Error bounds on the electric field gradient at N in HNCl⁺

HNCl⁺ lies in the yz plane, with z pointing from N to Cl and H on the +y side. It has N–H = 1.05 Å, N–Cl = 1.57 Å and ∠HNCl = 109°. Ĥ is the Coulomb Hamiltonian of 12 electrons (12 more are frozen) in 9 orbitals: 6a′² 7a′² 8a′² 9a′² 2a″² 10a′² of Hartree–Fock (RHF) in cc-pVDZ, and the 3 virtual combinations closest to the STO-3G space. Its rounded integrals define a finite-basis problem, not the continuum one. Energies are in mEh, with totals counted from E(RHF) = −514.064 Eh. The Fock levels are 6a′ −1650 (48% on N), 7a′ −1307 (49% on Cl), 8a′ −1025 (49% on N), 9a′ −923 (58% on N), 2a″ −852 (75% on Cl), 10a′ −759 (70% on Cl), 3a″ −275 (75% on N), 11a′ 18 (53% on Cl) and 12a′ 197 (62% on H). Percentages are uncertified weights of orbitals on atoms and, below, of vectors in excitations i → a of the RHF determinant (only the largest are listed).

ψ is the lowest of 1316 ¹A′ states (in Cs), and A is the electric field gradient at N, Σq(3x² − r²)/r⁵ over all other charges q, about that nucleus (in a.u.). Operators are projected on these states. Atomic orbitals are the valence STO-3G functions, projected on the active orbitals and Löwdin-orthogonalized. Enclose ⟨A⟩ in ψ from the means E, a and standard deviations σ, Δ of Ĥ, A in trial states φ: configuration interaction truncated by excitation rank. A sharp floor under the second level may be used. Bounds are rounded outwards. Widths are taken from the printed bounds; other table entries, intermediate steps and diagnostics use unrounded values.

As an exception, ratios quoted in the text come from the printed numbers. Bounds on sin θ are rounded up, and the worst-case cos θ down.

The one-electron matrix of A has the rounded eigenvalues −2.73, −0.05, 0.01, 0.02, 0.03, 0.08, 0.1, 1.47, 1.76, and the nuclei and frozen electrons add −0.39. Filling the unrounded ones from either end with 6 pairs gives A₋ = −5.7 ≤ A ≤ A₊ = 6.6. Shell by shell, RHF gives −0.3933 (nuclei and frozen electrons) + 2×0.1180 (6a′) + 2×0.1232 (7a′) + 2×0.5819 (8a′) + 2×0.5786 (9a′) − 2×0.4009 (2a″) + 2×0.3149 (10a′) ≈ 2.238. The determinant's Δ² = 2×0.979² (2a″ → 3a″) + 2×0.658² (8a′ → 12a′) + 2×0.607² (9a′ → 11a′) + 2×0.305² (10a′ → 12a′) + 2×0.264² (10a′ → 11a′) + 2×0.242² (8a′ → 11a′) + … ≈ 2.05², and its σ² = 396² is 12% 9a′ 2a″ → 3a″ 11a′, 9.5% 2a″² → 3a″² and 7.9% 8a′ 2a″ → 3a″ 11a′. The second ¹A′ level (64% 10a′² → 3a″²), rounded down, is β = 88. A verified Cholesky factorization of Ĥ − β plus a rank-one term proves that only ψ lies below it (this step needs the whole matrix, and is not timed below).

Write ψ = φ cos θ + χ sin θ, with χ ⊥ φ. Any admixture of levels above β adds to the spread of φ's energy, so (Temple, Eckart) tan θ ≤ σ/(β − E), which for CISD is 142.3/(88 + 98.0): at worst, sin θ = 0.608 and cos θ = 0.7939. If B ⪰ 0 has mean b in φ, Cauchy–Schwarz gives ⟨B⟩ ≥ ⟨ψ|B|φ⟩²/b ≥ (b cos θ − Δ sin θ)²/b for a positive bracket (Weinhold). Here a = 1.60 and Δ = 2.239. For B = A + 5.7 the bracket is 7.30×0.7939 − 2.239×0.608 = 4.43, so ⟨A⟩ ≥ −5.7 + 4.43²/7.30 ≈ −3.1. For B = 6.6 − A the bracket is 5.00×0.7939 − 2.239×0.608 = 2.61, so ⟨A⟩ ≤ 6.6 − 2.61²/5.00 ≈ 5.3.

The same steps for each trial state, with the milliseconds taken to find it, give:
φ | dimension | ms | E | σ | a | Δ | sin θ ≤ | lower | upper
RHF | 1 | <0.1 | 0.0 | 396 | 2.24 | 2.05 | 0.977 | A₋ | A₊
CISD | 106 | 0.7 | −98.0 | 142 | 1.60 | 2.24 | 0.608 | −3.1 | 5.3
CISDT | 396 | 6 | −101.9 | 110 | 1.56 | 2.24 | 0.503 | −2.1 | 4.6
CISDTQ | 891 | 64 | −106.2 | 27.0 | 1.51 | 2.24 | 0.138 | 0.7 | 2.3
CISDTQ5 | 1216 | 140 | −106.4 | 13.0 | 1.51 | 2.24 | 0.0666 | 1.18 | 1.83

The RHF value, 2.238, is first excluded by CISDTQ5, and that proves that correlation in this space lowers ⟨A⟩ by 0.40 to 1.06 a.u. ⟨A⟩ is positive, as CISDTQ is the first to prove. The width at CISDTQ5 is 90% of 0.726, the distance from RHF's 2.238 to the uncertified true 1.512.

Diagonalization (uncertified) gives E₀ = −106.41 and ⟨A⟩ = 1.512, and locates the slack. For some of the trial states, the table compares the bound on sin θ that an exact E₀ would allow with the true value, and then shows what the error χ is made of and how much it changes ⟨A⟩:
φ | E − E₀ | Eckart's √((E − E₀)/(β − E₀)) | true sin θ | χ | unsigned cosine of χ and (A − a)φ | linear term, sin 2θ ⟨χ, Aφ⟩ | ⟨A⟩ − a
CISD | 8.4 | 0.21 | 0.072 | 42% triples | 0.25 | −0.080 | −0.090
CISDT | 4.6 | 0.16 | 0.047 | 81% quadruples | 0.22 | −0.047 | −0.052
CISDTQ | 0.21 | 0.033 | 0.0080 | 76% 5-fold excitations | 0.061 | −0.0022 | −0.0023
CISDTQ5 | 0.043 | 0.015 | 0.0034 | 97% 6-fold excitations | 0.034 | −0.00052 | −0.00055

At CISDT, the bound on sin θ is 11 times the truth: it allows for an error only 194 above E₀, while the root-mean-square excitation is 2350. For CISDT, (A − a)φ is 84% singles and χ mainly quadruples, and taking the two as parallel overstates the linear term 4.5-fold.

With CISDTQ5's sin θ ≤ 0.0666, other observables are bounded too:
observable | range | RHF | a | Δ | lower | upper
valence population of N, the number of electrons in its atomic orbitals | [2, 8] | 4.88 | 4.95 | 0.918 | 4.81 | 5.08
mean square charge of N, (n − 5)², where n counts the electrons in its valence atomic orbitals | [0, 9] | 1.33 | 0.85 | 1.16 | 0.69 | 1.04

Varying ∠HNCl, with new orbitals, CISDTQ5 gives:
∠HNCl | β − E | σ | sin θ ≤ | range | a | Δ | lower | upper
90° | 219 | 13.7 | 0.0623 | [−5.7, 6.6] | 1.43 | 2.25 | 1.12 | 1.73
109° | 194 | 13.0 | 0.0666 | [−5.7, 6.6] | 1.51 | 2.24 | 1.18 | 1.83
120° | 172 | 12.6 | 0.0729 | [−5.7, 6.5] | 1.59 | 2.24 | 1.22 | 1.94
140° | 123 | 12.0 | 0.0967 | [−5.7, 6.4] | 1.75 | 2.24 | 1.25 | 2.22
160° | 77 | 11.3 | 0.145 | [−5.7, 6.3] | 1.9 | 2.31 | 1.1 | 2.7